Ground-space overlaps and the gap of a qutrit chain with a matrix-product ground state

On an infinite chain with the states |0⟩, |1⟩, |2⟩, Ω has amplitudes ⋯A(s₁)A(s₂)⋯, where
A(0) = [[2,−1], [2,−1]]
A(1) = [[0,2], [1,2]]
A(2) = [[2,0], [1,0]]
In H = Σhᵢ, each h projects 2 adjacent sites on the kernel of their density matrix in Ω. Bound the bulk gap Δ.

All bounds are rounded outwards (lower ones down, upper ones up). Percentages come from the printed bounds.

The entries of A(s₁)A(s₂) give the 2-site states that occur in Ω:
(1,1): 2|00⟩ − |01⟩ + 3|02⟩ + 4|10⟩ + 2|11⟩ + 2|12⟩ + 4|20⟩ + 4|22⟩
(1,2): −|00⟩ + 2|01⟩ − 2|10⟩ + 4|11⟩ − 2|20⟩ + 4|21⟩
(2,1): 2|00⟩ − |01⟩ + 3|02⟩ + 6|10⟩ + 2|11⟩ + 4|12⟩ + 2|20⟩ + 2|22⟩
(2,2): −|00⟩ + 2|01⟩ − 3|10⟩ + 6|11⟩ − |20⟩ + 2|21⟩
They span 4 of 9 dimensions. Products of length 2 span all 2×2 matrices and 3 sites have exactly 4 zero-energy states. So on any longer stretch those differ only by their end indices, and Ω is the infinite chain's only one.

Lower bounds. Let εₘ be the least nonzero level of m consecutive terms with open ends. Terms more than 1 apart commute, so their products are ≥ 0, and ‖h‖ ≤ 1. Squaring the block and adding its translates, as Knabe did, then gives Δ ≥ (mεₘ − 1)/(m − 1). Gosset and Mozgunov's weights j(m + 1 − j) on the terms give (35/32)(ε₅ − 1/7) at m = 5. A semidefinite program also finds a γ for which H² − γH splits into positive m-term pieces and positive distant products, so Δ ≥ γ.
m | largest matrix | εₘ ≥ | Knabe | Gosset–Mozgunov | unknowns in the program | γ | seconds
2 | 27 | 0.2782 | none | none | 15 | 0.268 | 0.02
3 | 81 | 0.2783 | none | none | 276 | 0.2925 | 0.1
4 | 243 | 0.2733 | 0.0310 | 0.0872 | 3003 | 0.293543 | 10
5 | 729 | 0.2737 | 0.0921 | 0.143 | – | not run | 0.6

The transfer map E(X) = ΣA(s)XA(s)ᵀ is [[8,−2,−2,5], [6,−2,0,5], [6,0,−2,5], [6,0,0,5]] on X₁₁,X₁₂,X₂₁,X₂₂. From (x + 2)(x + 1)(x − 2)(x − 10) = 0 its top eigenvalue is λ = 10, with left eigenvector L = [[6,−1], [−1,4]] and right R = [[5,5], [5,6]]. The next in modulus is 2, so the correlation length is 0.621.

Inner products of n-site ground states are entries of Eⁿ:
E²: [[70,−12,−12,45], [66,−8,−12,45], [66,−12,−8,45], [78,−12,−12,55]]
E³: [[686,−116,−116,455], [678,−116,−108,455], [678,−108,−116,455], [810,−132,−132,545]]
E⁴: [[6826,−1140,−1140,4545], [6810,−1124,−1140,4545], [6810,−1140,−1124,4545], [8166,−1356,−1356,5455]]
E⁵: [[68198,−11372,−11372,45455], [68166,−11372,−11340,45455], [68166,−11340,−11372,45455], [81786,−13620,−13620,54545]]
They fix δ = ‖G_XY G_YZ − G_XYZ‖, where G projects on the zero-energy states of adjacent stretches X, Y, Z. Following Fannes, Nachtergaele and Werner, cover the chain by blocks XY of m terms, s = |X| = |Z| sites apart. Each is at least εₘ(1 − G), and those projectors add up to an operator with gap at least 1 − 2δ. Averaging over the s placements gives Δ ≥ (s/m)εₘ(1 − 2δ):
2+1+2 sites: δ ≤ 0.681, no bound
2+2+2 sites: δ ≤ 0.0506, Δ ≥ (2/3)·0.2783·0.8988 ≥ 0.166
3+2+3 sites: δ ≤ 0.0474, Δ ≥ (3/4)·0.2733·0.9052 ≥ 0.185
3+3+3 sites: δ ≤ 0.0277, Δ ≥ (3/5)·0.2737·0.9446 ≥ 0.155
Nachtergaele's martingale method instead sorts an excitation by the leftmost site Z at which it leaves the ground space. If YZ has n sites and m terms, X is infinite and δ√n < 1, then Δ ≥ εₘ(1 − δ√n)²/m:
∞+2+1 sites: δ ≤ 0.0519, δ√3 ≤ 0.09, Δ ≥ 0.2782·0.91²/2 ≥ 0.115
∞+3+1 sites: δ ≤ 0.0299, δ√4 ≤ 0.06, Δ ≥ 0.2783·0.94²/3 ≥ 0.0819
∞+4+1 sites: δ ≤ 0.00215, δ√5 ≤ 0.005, Δ ≥ 0.2733·0.995²/4 ≥ 0.0676
∞+5+1 sites: δ ≤ 0.0012, δ√6 ≤ 0.003, Δ ≥ 0.2737·0.997²/5 ≥ 0.0544

One site has density matrix [[48,79,65], [79,272,140], [65,140,120]]/440. A single mode Σₓe^(ikx)(Oₓ − ⟨O⟩)Ω is orthogonal to Ω, so Δ is at most its energy f/S, where f and S are the Fourier sums over all x of ⟨O₀†HOₓ⟩ and of the connected Cₓ = ⟨O₀†Oₓ⟩. Cₓ and S come from unrounded values:
O | ⟨O⟩ | C₀, C₁, C₂ | f | k | S | Δ ≤
|0⟩⟨0| | 6/55 | 294/3025, −3/3025, 3/30250 | 0.1325 − (89/3300) cos k | 0 | 0.09539 | 1.11
|0⟩⟨1| | 79/440 | 0.586, −0.0193, 0.00315 | 0.798 + 0.0472 cos k | π | 0.633 | 1.19
|0⟩⟨2| | 13/88 | 0.251, 0.0225, 13/38720 | 0.364 + (131/3240) cos k | 0 | 0.298 | 1.36
|1⟩⟨0| | 79/440 | 0.0769, −0.0193, 0.00315 | 0.03845 − 0.01072 cos k | π | 0.1238 | 0.398
|1⟩⟨1| | 34/55 | 714/3025, 537/6050, 0.0157 | 0.1023 + 0.05955 cos k | 0 | 0.4532 | 0.358
|1⟩⟨2| | 7/22 | 83/484, −4/121, 0.00921 | 0.0747 − 0.00626 cos k | π | 23/88 | 0.310
|2⟩⟨0| | 13/88 | 0.0873, 0.0225, 13/38720 | 0.08791 + 0.04189 cos k | 0 | 0.1346 | 0.965
|2⟩⟨1| | 7/22 | 0.517, −4/121, 0.00921 | 0.4903 + (392/8019) cos k | π | 267/440 | 0.728
|2⟩⟨2| | 3/11 | 24/121, 21/605, 57/12100 | 0.177 + (49/11880) cos k | 0 | 0.280 | 0.647
Optimizing a plane wave of one tensor that replaces the A's on 1, 2, 3, 4, 5 sites (8, 24, 72, 216, 648 parameters, 2 s) gives Δ ≤ 0.29448, 0.29370, 0.293639, 0.293636, 0.293635 at k = π.

So 0.293543 ≤ Δ ≤ 0.293635, a width of 0.031% of the upper bound. Overlapping blocks reach 63% of the upper bound, and the martingale method 39%.